A moment bootstrap for the Hubbard model on the kagome lattice at n = 1

Spin-½ electrons move on an infinite two-dimensional lattice with sites A, B and C in each cell. Each cell's bonds, with the far end's cell offset in brackets, are A–B, A–C, B–C, B–A(1,0), C–A(0,1), B–C(1,−1). Each site has four bonds.

  H = −Σ_bonds t T_ij + Σ_sites U d_i,

with T_ij = Σ_σ (c†_iσ c_jσ + h.c.), n_i = n_i↑ + n_i↓ and d_i = n_i↑ n_i↓. Here t = 1 and U = 2. There is n = 1 electron per site, and e is the ground-state energy per site. Which families of operators raise the lower bound on e most?

Bounds on e are rounded outwards (lower ones down, upper ones up). Gaps and percentages come from the rounded bounds.

For any operators O_a, the matrix ⟨O_a† O_b⟩ is positive semidefinite. The expectation values (moments) of a ground state averaged over the symmetries of H obey this. So the least energy of all symmetric moments that do, and that have the given density, is a lower bound, which a sum of squares certifies. Sites are named by position, so B10 is site B of cell (1,0). The equation of motion
  [c↑(A11), H] = −[c↑(B01) + c↑(C10) + c↑(B11) + c↑(C11)] + 2 n↓(A11) c↑(A11)
suggests which O to try.

Positive density matrices on single bonds, kept throughout, give e ≥ −3.5312. At that optimum the amplitudes g = ⟨c†_i↑ c_j↑⟩ around a site have Σg² = 4 × 0.49614² ≈ 0.985, above Pauli's limit ⟨n↑⟩(1 − ⟨n↑⟩) = 0.500 × 0.500 ≈ 0.250. Operators are taken from windows: those of radius 0 to 2, counted in bonds, around the sites A00 B00 C00 hold 3, 9 and 21 sites. Taking as O every c_i and c†_i in the largest window gives −1.7288. That optimum has Σg² = 4 × 0.2226² ≈ 0.198. The site is empty, spin up, spin down or doubly occupied with probabilities 0.0262, 0.4738, 0.4738 and 0.0262, for which Cauchy–Schwarz allows 0.4738(√0.0262 + √0.0262)² ≈ 0.050, so no state has these moments. Adding b_iσ = (2n_i,−σ − 1)c_iσ gives −1.3727. With windows of radius 0, 1 and 2 this bound is −1.7118, −1.4321 and −1.3727.

Upper bounds come from trial states. Uncorrelated sites, filled at random so as to minimize just the on-site terms, have energy 0. A Hartree–Fock state with no appreciable local spins and about equal densities on all sites gives e ≤ −1.2286. Separate strips holding 8/9 of the bonds, in matrix-product states of bond dimension 50, give e ≤ −1.0965. A gap is the distance from a lower bound to −1.2286, relative to the energy 1.2286 gained over the uncorrelated sites.

Each round now tries every remaining family and keeps the best. One-site operators fill the window of radius 2, and the others that of radius 1, which has 12 bonds. Here a pair i, j is a bond; a triple i, j, k is any three connected sites; l is two bonds from i; ñ_i = n_i − 1; S is the spin. Adjoints and all spin components are included. The 3-site ρ is the density matrix of the sites A00 B00 C00, A01 B01 C10 and A00 B00 A10. A ground state also has ⟨[H, O]⟩ = 0, which is tried for number-conserving O of low degree whose equation needs no new moments. Trials above a size limit were skipped. Each entry is the rise of the rounded lower bound, in percent of the distance 0.1441 from −1.3727 to the upper bound, and 0 stands for anything under 0.05.
family | new moments at first | round 1 | round 2 | round 3 | round 4 | round 5 | round 6
{n_i, n_i², S_i, c†_i c_j} | 149 | 0 | 0 | 0 | not tried | not tried | not tried
{c_i c_i, c_i c_j} | 53 | 0 | 0 | 0 | 0.6 | kept | kept
ñ_i c_j | 105 | 5.8 | 1.7 | 1.1 | not tried | not tried | not tried
S_i c_j | 132 | 13.9 | kept | kept | kept | kept | kept
c†_i c_j c_j | 106 | 0.4 | 0.5 | 0.4 | not tried | not tried | not tried
S_i S_j | 29 | 0 | 0 | 0 | 0 | 0 | 0
S_i b_j | 132 | 6.8 | 2.0 | 1.7 | not tried | not tried | not tried
c†_i c_j c_k | 793 | 1.0 | 2.6 | 1.9 | kept | kept | kept
ñ_i ñ_j c_k | 495 | 0 | 0 | 0 | not tried | not tried | not tried
c_i c_l | 30 | 0 | 0 | 0 | 0.1 | 0.3 | 0.4
S_i c_l | 175 | 1.5 | 3.2 | kept | kept | kept | kept
3-site ρ | 114 | 0.2 | 0.1 | 0.1 | 0.5 | not tried | not tried
⟨[H, O]⟩ = 0 | 0 | 0 | 0.5 | 0.3 | 0.5 | 0.4 | kept
Once S_i c_j is in, the gain from S_i c_l grows from 1.5% to 3.2%. Once S_i c_j is in, the gain from c†_i c_j c_k grows from 1.0% to 2.6%. Most of what S_i b_j offered in round 1 is also supplied by S_i c_j. Most of what ñ_i c_j offered in round 1 is also supplied by S_i c_j.

In the ladder each row adds to those above it. The last columns are some uncertified means at one optimum. Sums and limits use their unrounded values.
added | moments | largest matrix | seconds for this solve alone | lower bound | gap | d_i | T_ij | S_i·S_j | Σg² | its Cauchy–Schwarz limit
bonds only | 10 | 4 | <0.1 | −3.5312 | 187% | 0.219 | 1.985 | −0.422 | 0.985 | 0.246
c_i | 23 | 21 | <0.1 | −1.7288 | 41% | 0.026 | 0.891 | −0.711 | 0.198 | 0.050
b_i | 53 | 42 | <0.1 | −1.3727 | 12% | 0.165 | 0.852 | −0.311 | 0.181 | 0.221
S_i c_j | 185 | 66 | 0.1 | −1.3526 | 10% | 0.188 | 0.864 | −0.108 | 0.187 | 0.235
S_i c_l | 406 | 90 | 0.7 | −1.3480 | 9.7% | 0.191 | 0.865 | −0.104 | 0.187 | 0.236
c†_i c_j c_k | 1528 | 186 | 13 | −1.3453 | 9.5% | 0.193 | 0.866 | −0.100 | 0.187 | 0.237
{c_i c_i, c_i c_j} | 1555 | 186 | 12 | −1.3445 | 9.4% | 0.194 | 0.866 | −0.099 | 0.187 | 0.237
⟨[H, O]⟩ = 0 | 1555 | 186 | 14 | −1.3439 | 9.4% | 0.194 | 0.866 | −0.099 | 0.188 | 0.238
c_i c_l | 1585 | 186 | 13 | −1.3433 | 9.3% | 0.195 | 0.867 | −0.099 | 0.188 | 0.238
A spin with four neighbours has Σ_j S_i·S_j ≥ −1.5. In the row 'b_i', a site holds a spin with probability 0.670, which allows −1.005, yet the sum is −1.245. The later rows respect this to 0.01.

From the bound −1.3433 after round 6, leaving out c_i costs 0.0698; b_i costs 0.0249; S_i c_j costs 0.0178; c†_i c_j c_k costs 0.0043; S_i c_l costs 0.0029; {c_i c_i, c_i c_j} costs 0.0012; ⟨[H, O]⟩ = 0 costs 0.0007; c_i c_l costs 0.0006.

The gap 0.1147 of the best bound splits among the terms of H by the difference of their uncertified means:
term | coefficient per site | mean in the bound | in the best trial state | part of the gap
d_i | 2 | 0.1949 | 0.2500 | 0.110
T_ij | −2 | 0.8666 | 0.8643 | 0.005

Result: −1.3433 ≤ e ≤ −1.2286, a gap of 9.3%.